A two-dimensional donor in a disc with a magnetic field and a flux line: local-energy bounds

In effective atomic units, H = ½(−i∇ + A)² − 1/r acts in the 2D continuum region r < 3, with ψ = 0 at r = 3. The vector potential A_φ = 0.25r + 0.5/r describes a uniform field B = 0.5 and a line of 0.5 flux quanta at the centre. States go as e^(imφ). The wave function is regular at r = 0. Bound E, the lowest level with m = 0, from both sides. Levels are counted within that sector.

Bounds, including intermediate ones, are rounded outwards (lower ones down, upper ones up). Gaps and shortfalls come from the printed numbers.

Here ½(m/r + A_φ)² = 0.125/r² + 0.125 + 0.03125r², so the kinetic energy has angular momentum 1/2. The terms 0.125 + 0.03125r² are at least 0.125. Removing the wall at r = 3 lowers every level, to the Coulomb level n = 1/2 + 1/2 = 1, so E ≥ −1²/(2·1²) + 0.125 = −0.3750. A share 0.95 of the kinetic energy holds −1/r above its level n = 1, −0.5/0.95. The other 0.05 sees the empty cavity, whose lowest level exceeds 0.5483, so E ≥ 0.05·0.5483 − 0.5/0.95 + 0.125 ≥ −0.3740. The tangent 1/r ≤ (1/8)/r² + 2 turns the empty cavity's Bessel order 1/2 into 0. That function's first positive zero exceeds 2.404, so E ≥ 2.404²/18 − 2 + 0.125 ≥ −1.554.

Put r = 3x and write the radial function as r^(1/2) f(x). On 0 < x < 1,
  Hf = [−16x f″ − 32f′ − (96 − 36x − 81x³)f]/(288x).
The boundary condition is f(1) = 0. If f > 0 inside, E lies between the extremes of the local energy e = Hf/f (Barta). For e to stay finite, f needs f′(0) = −3f(0) (the cusp) and f″(1) = −2f′(1).

For f = a₀ + a₁x + a₂x² + a₃x³ that means 3a₀ + a₁ = 0, a₀ + a₁ + a₂ + a₃ = 0 and a₁ + 3a₂ + 6a₃ = 0, so f = 1 − 3x + 3x² − x³ = (1 − x)(1 − 2x + x²). It has a multiple zero at an end, and gives no two-sided bound.

Degree 4 allows:
  f = (1 − x)(6 − 12x + 10x² − 3x³) = 6 − 18x + 22x² − 13x³ + 3x⁴,
  f′ = −18 + 44x − 39x² + 12x³,
  f″ = 44 − 78x + 36x²,
  288x·Hf = −168x − 264x² + 1566x³ − 2214x⁴ + 1890x⁵ − 1053x⁶ + 243x⁷,
  e = (−56 − 144x + 378x² − 360x³ + 270x⁴ − 81x⁵)/(576 − 1152x + 960x² − 288x³).
Expand both polynomials in x^j(1 − x)^(5 − j):
j | numerator | denominator | ratio
0 | −56 | 576 | −0.097
1 | −424 | 1728 | −0.245
2 | −758 | 2112 | −0.359
3 | −650 | 1440 | −0.451
4 | −172 | 576 | −0.299
5 | 7 | 96 | 0.073
The denominators are positive, so f has no other zero and e is a weighted mean of the ratios. Rows 3 and 5, rounded outwards, prove −0.452 ≤ E ≤ 0.073. Subdivision sharpens that to −0.330 ≤ E ≤ 0.073, with e least near x = 0.60.

Degree 5 does better:
  f = (1 − x)(11 − 22x + 22x² − 12x³ + 3x⁴) = 11 − 33x + 44x² − 34x³ + 15x⁴ − 3x⁵,
  f′ = −33 + 88x − 102x² + 60x³ − 15x⁴,
  f″ = 88 − 204x + 180x² − 60x³,
  288x·Hf = −660x + 1116x² + 939x³ − 3897x⁴ + 4392x⁵ − 2862x⁶ + 1215x⁷ − 243x⁸,
  e = (−220 + 152x + 465x² − 834x³ + 630x⁴ − 324x⁵ + 81x⁶)/(1056 − 2112x + 2112x² − 1152x³ + 288x⁴).
Expand both polynomials in x^j(1 − x)^(6 − j):
j | numerator | denominator | ratio
0 | −220 | 1056 | −0.2083
1 | −1168 | 4224 | −0.2765
2 | −2075 | 7392 | −0.2807
3 | −1854 | 7296 | −0.2541
4 | −862 | 4224 | −0.2041
5 | −266 | 1344 | −0.1979
6 | −50 | 192 | −0.2604
Rows 2 and 5, rounded outwards, prove −0.2808 ≤ E ≤ −0.1979. Subdivision sharpens that to −0.2605 ≤ E ≤ −0.2083, with e least at x = 1.

The next level in the sector is Δ ≈ 1.58 higher. Polynomials fitted to flatten e about a numerical solution's energy, checked exactly, give:
degree | lower | upper | gap/Δ | seconds
5 | −0.272 | −0.211 | 0.039 | 0.007
7 | −0.2503 | −0.2485 | 0.0011 | 0.01
9 | −0.249439 | −0.249412 | 1.7e-5 | 0.01
11 | −0.24942588 | −0.24942548 | 2.5e-7 | 0.02

At E ≈ −0.2494 the eigenfunction's series begins 1 − 3x + 4.12x² − 3.75x³ + 2.77x⁴ − 1.90x⁵, and f/11 begins 1 − 3x + 4x² − 3.09x³ + 1.36x⁴ − 0.273x⁵. The printed f of degree 5 has ⟨r⟩ ≈ 1.126, against 1.124 for the eigenfunction (both uncertified). Its bounds are 0.033 Δ apart, while its mean energy is only 1.9e-5 Δ above E (from unrounded values). The comparison bounds fall short of the best upper bound by 0.079 Δ (free atom), 0.079 Δ (shared kinetic energy) and 0.83 Δ (inverse-square tangent).

Local-energy bounds on the lowest level at five values of m:
m | lower | upper
1 | 0.9501 | 0.9502
0 | −0.2495 | −0.2494
−1 | −0.4995 | −0.4994
−2 | 0.2001 | 0.2002
−3 | 0.7850 | 0.7851
So E lies above the lowest level of m = −1, and below every level of m = 1, −2 and −3.